Bound states of a waveguide link with two leads

· · · A B · · ·
· · · · C · · ·
· · · · D · E ·
· · · F G H I J
← K L M · N · ↓
· O · P · · · ·

A to P are unit squares. Each arrow continues its row or column to infinity. With hard walls, bound the eigenvalues λₙ of −∇² below the continuum.

Bounds are rounded outwards (lower ones down, upper ones up). Gaps and binding energies come from the printed numbers.

The leads are 1 wide, so the continuum's edge is π² = 9.869604. Hersch's method gives each shared border its own number p, and adds p∫ψ² over that border to the energy on one side and −p∫ψ² on the other, which changes nothing in total. Each piece then separates into intervals with these Robin coefficients at their ends (∞ at walls), and λ₁ is at least the lowest piece's level. The table gives each interval's two coefficients and its ground state, with rounded constants and coordinates measured within the piece, and adds up the exact levels, each rounded down.

piece | x ends: ground state | y ends: ground state | level ≥
A | (∞, −2.1): sinh(2.03x) | (∞, ∞): sin(πy) | −4.12 + 9.86 = 5.74
B | (2.1, ∞): sin(2.31(1−x)) | (−0.9, ∞): sin(0.542(1−y)) | 5.33 + 0.29 = 5.62
C | (∞, ∞): sin(πx) | (−2, 0.9): cosh(2.03(1−y) + 0.48) | 9.86 − 4.11 = 5.75
D | (∞, ∞): sin(πx) | (−2.1, 2): cosh(2.10(1−y) + 1.8) | 9.86 − 4.42 = 5.44
E | (∞, ∞): sin(πx) | (−2.1, ∞): sinh(2.03(1−y)) | 9.86 − 4.12 = 5.74
F | (∞, −0.1): sin(1.50x) | (0.5, ∞): sin(1.84(1−y)) | 2.26 + 3.37 = 5.63
G | (0.1, 0.1): cos(0.444x − 0.22) | (∞, 2.1): sin(2.31y) | 0.19 + 5.33 = 5.52
H | (−0.1, 0.3): cos(0.399x + 0.25) | (2.1, ∞): sin(2.31(1−y)) | 0.15 + 5.33 = 5.48
I | (−0.3, 0.9): sin(0.524(1−x) + 0.53) | (∞, 2.1): sin(2.31y) | 0.27 + 5.33 = 5.60
J | (−0.9, ∞): sin(0.542(1−x)) | (2.07, ∞): sin(2.30(1−y)) | 0.29 + 5.30 = 5.59
K | (2.07, −0.6): sin(0.391x + 0.19) | (2.1, ∞): sin(2.31(1−y)) | 0.15 + 5.33 = 5.48
L | (0.6, −2): cosh(2.04x + 0.30) | (∞, ∞): sin(πy) | −4.16 + 9.86 = 5.70
M | (2, ∞): sin(2.29(1−x)) | (2.1, −0.5): sin(0.596y + 0.28) | 5.23 + 0.35 = 5.58
N | (∞, ∞): sin(πx) | (∞, −2.1): sinh(2.03y) | 9.86 − 4.12 = 5.74
O | (∞, ∞): sin(πx) | (∞, −2.1): sinh(2.03y) | 9.86 − 4.12 = 5.74
P | (∞, ∞): sin(πx) | (∞, −2.1): sinh(2.03y) | 9.86 − 4.12 = 5.74

The leads at J and K, with p = −2.07, have π² − 2.07² ≥ 5.58. So λ₁ ≥ 5.44.

Cutting off a lead 1.5 widths down with a Robin wall of coefficient κ leaves a tail that costs at least its threshold minus κ². So λₙ is at least the smaller of that and the cut region's n-th level, which finite elements bound by Lehmann–Goerisch. The same functions, with tails that decay at the rate κ, give upper bounds. Binding is the edge minus the upper bound.

n | κ | lower | upper | binding/edge | gap/binding
1 | 1.742 | 6.83206 | 6.83281 | 30.8% | 0.025%
2 | 1.546 | 7.47855 | 7.47875 | 24.2% | 0.0084%
3 | 1.369 | 7.99376 | 7.99403 | 19.0% | 0.014%
4 | 1.204 | 8.41793 | 8.41837 | 14.7% | 0.030%
5 | 0.7132 | 9.36043 | 9.36066 | 5.16% | 0.045%
6 | 0.4876 | 9.63131 | 9.63169 | 2.41% | 0.16%

Neumann cuts at the arrows' tails leave level 7 at or above 11.21, so exactly six levels lie below the edge. The maps give the trial probabilities in percent (uncertified), with the sign of ψ, or ± where both signs matter.

n = 1, with under 1% in the leads:
 ·  · <1 <1  ·  ·  ·
 ·  ·  · <1  ·  ·  ·
 ·  ·  ·  4  ·  3  ·
 ·  ·  7 25 30 18  3
<1  1  5  ·  4  ·  ·
<1  · <1  ·  ·  ·  ·

n = 2, with 2% in the leads:
  ·   ·  <1  <1   ·   ·   ·
  ·   ·   ·  <1   ·   ·   ·
  ·   ·   ·  +1   ·  −3   ·
  ·   · +13  +5  −5 −18  −5
 +6  +9 +28   ·  −1   ·   ·
 +1   ·  +3   ·   ·   ·   ·

n = 3, with 8% in the leads (rounding makes the sum 99%):
  ·   ·  <1  <1   ·   ·   ·
  ·   ·   ·  <1   ·   ·   ·
  ·   ·   ·  −3   ·  +2   ·
  ·   ·  −2 −11  ±2 +10  +5
+38  +8  +2   ·  <1   ·   ·
 +8   ·  <1   ·   ·   ·   ·

n = 4, with 8% in the leads:
  ·   ·  <1  <1   ·   ·   ·
  ·   ·   ·  <1   ·   ·   ·
  ·   ·   ·  −3   ·  +2   ·
  ·   ·  +3  −8  −5  +7  +6
−20  ±4 +24   ·  −1   ·   ·
 −5   ·  +4   ·   ·   ·   ·

n = 5, with 3% in the leads:
  ·   · +12 +42   ·   ·   ·
  ·   ·   · +24   ·   ·   ·
  ·   ·   ·  +5   ·  <1   ·
  ·   ·  <1  ±1  −5  ±1  +4
 <1  <1  −1   ·  −2   ·   ·
 <1   ·  <1   ·   ·   ·   ·

n = 6, with 19% in the leads:
  ·   ·  +4 +11   ·   ·   ·
  ·   ·   ·  +4   ·   ·   ·
  ·   ·   ·  −3   ·  <1   ·
  ·   ·  −4 −11 +14  ±3 −14
 <1  +2  +5   ·  +5   ·   ·
 <1   ·  +1   ·   ·   ·   ·